Delsarte–Yudin bounds for 14 particles on the sphere S² with the flat-topped repulsion exp(−(r/1.5)⁴)

N = 14 classical particles lie on the unit sphere in ℝ³, and r is the chord between two. The energy E sums exp(−(r/1.5)⁴) over all 91 pairs, and E₀ is its minimum. Particles may coincide.

Bounds, including those on the energy's second difference in N, are rounded outwards (lower ones down, upper ones up). Gaps and the slack on the trial come from the printed bounds, and shares of the slack are rounded so that they add up.

Write exp(−(r/1.5)⁴) as f(t), with t = x·y = 1 − r²/2. The zonal polynomials of S² are P₁ = t, P₂ = (3t² − 1)/2, P₃ = (5t³ − 3t)/2, P₄ = (35t⁴ − 30t² + 3)/8, P₅ = (63t⁵ − 70t³ + 15t)/8, … By the addition theorem, each structure factor S_k = 1 + (1/7) Σ_pairs P_k(t) is a sum of squares. For h = Σ c_k P_k,
E = 98 c₀ − 7 h(1) + Σ_pairs (f − h) + 7 Σ_(k≥1) c_k S_k,
so E₀ ≥ 98 c₀ − 7 h(1) if h ≤ f and c₁, c₂, … ≥ 0. Numerically f = 0.493 + 0.569 P₁ + 0.0544 P₂ − 0.0940 P₃ − 0.0284 P₄ + 0.00405 P₅ + 0.00281 P₆ + … The negative P₃ term rules out h = f.

Linear programs find h, and interval arithmetic proves h ≤ f. The dual optimum (uncertified) gives a particle w partners at each contact point t, and its first negative S_k shows the least degree worth trying next.
degree | t (w) with w ≥ 0.01 | f(t) | lower bound | next S_k ≤ −0.002 (k ≤ 30) | seconds
1 | −0.261 (11.1), 1 (1.9) | 0.285, 1 | 35.408 | S₂ = −1.5 | 0.03
2 | −0.333 (10.5), 1 (2.5) | 0.246, 1 | 35.540 | – | 0.04

The best of 300 descents puts the particles on 4 sites, to within r = 0.02: 2 sites holding 4 and 2 sites holding 3. Pairs of sites lie at t = −0.427 (×1), −0.334 (×4), −0.224 (×1). Its S_k start 0.021, 0.22, 7.8, 3.5, 0.34, 5.6. Its verified energy gives 35.540 ≤ E₀ ≤ 35.737. Random positions average 44.822, so the correlation energy (the amount that the upper bound saves) is 9.085. Relative to the correlation energy, the gap is 3.6% at degree 1 and 2.2% at 2.

A short certificate is exactly
h = 0.4339 + 0.542 P₁ + 0.024 P₂,
with h ≤ f proved on 9 subintervals. It has h(1) = 0.9999 against f(1) = 1, so E₀ ≥ 35.522. Its slack on the trial is 0.215. From unrounded values, the S_k supply 55.1% of that, including S₁ (37.6%) and S₂ (17.5%). The table shares out the rest, assigning the trial's pairs to the nearest local minimum of f − h.
t | P₁, P₂ | f | h | pairs | share of slack
−0.332 | −0.332, −0.335 | 0.2461 | 0.2459 | 73 | 44.1%
1 | 1, 1 | 1.0000 | 0.9999 | 18 | 0.8%

The same h gives E₀ ≥ 0.21695N² − 0.49995N for every N.
N | lower | trial's sites × occupancy | upper
12 | 25.2414 | 4×3 | 25.2543
13 | 30.165 | 1×4 + 3×3 | 30.342
14 | 35.522 | 2×4 + 2×3 | 35.737
15 | 41.314 | 3×4 + 1×3 | 41.469
16 | 47.5400 | 4×4 | 47.5632
With the best bounds for 14, this puts E₀(15) − 2E₀(14) + E₀(13) between 0.005 and 0.74.

Must particles come close? If all pairs have r ≥ r₀, h ≤ f is only needed there, and degree 30 gives E ≥ 35.562 for r₀ = 0.05, E ≥ 35.648 for r₀ = 0.1 and E ≥ 36.027 for r₀ = 0.2. The last exceeds the upper bound, so every ground state has a pair with r < 0.2.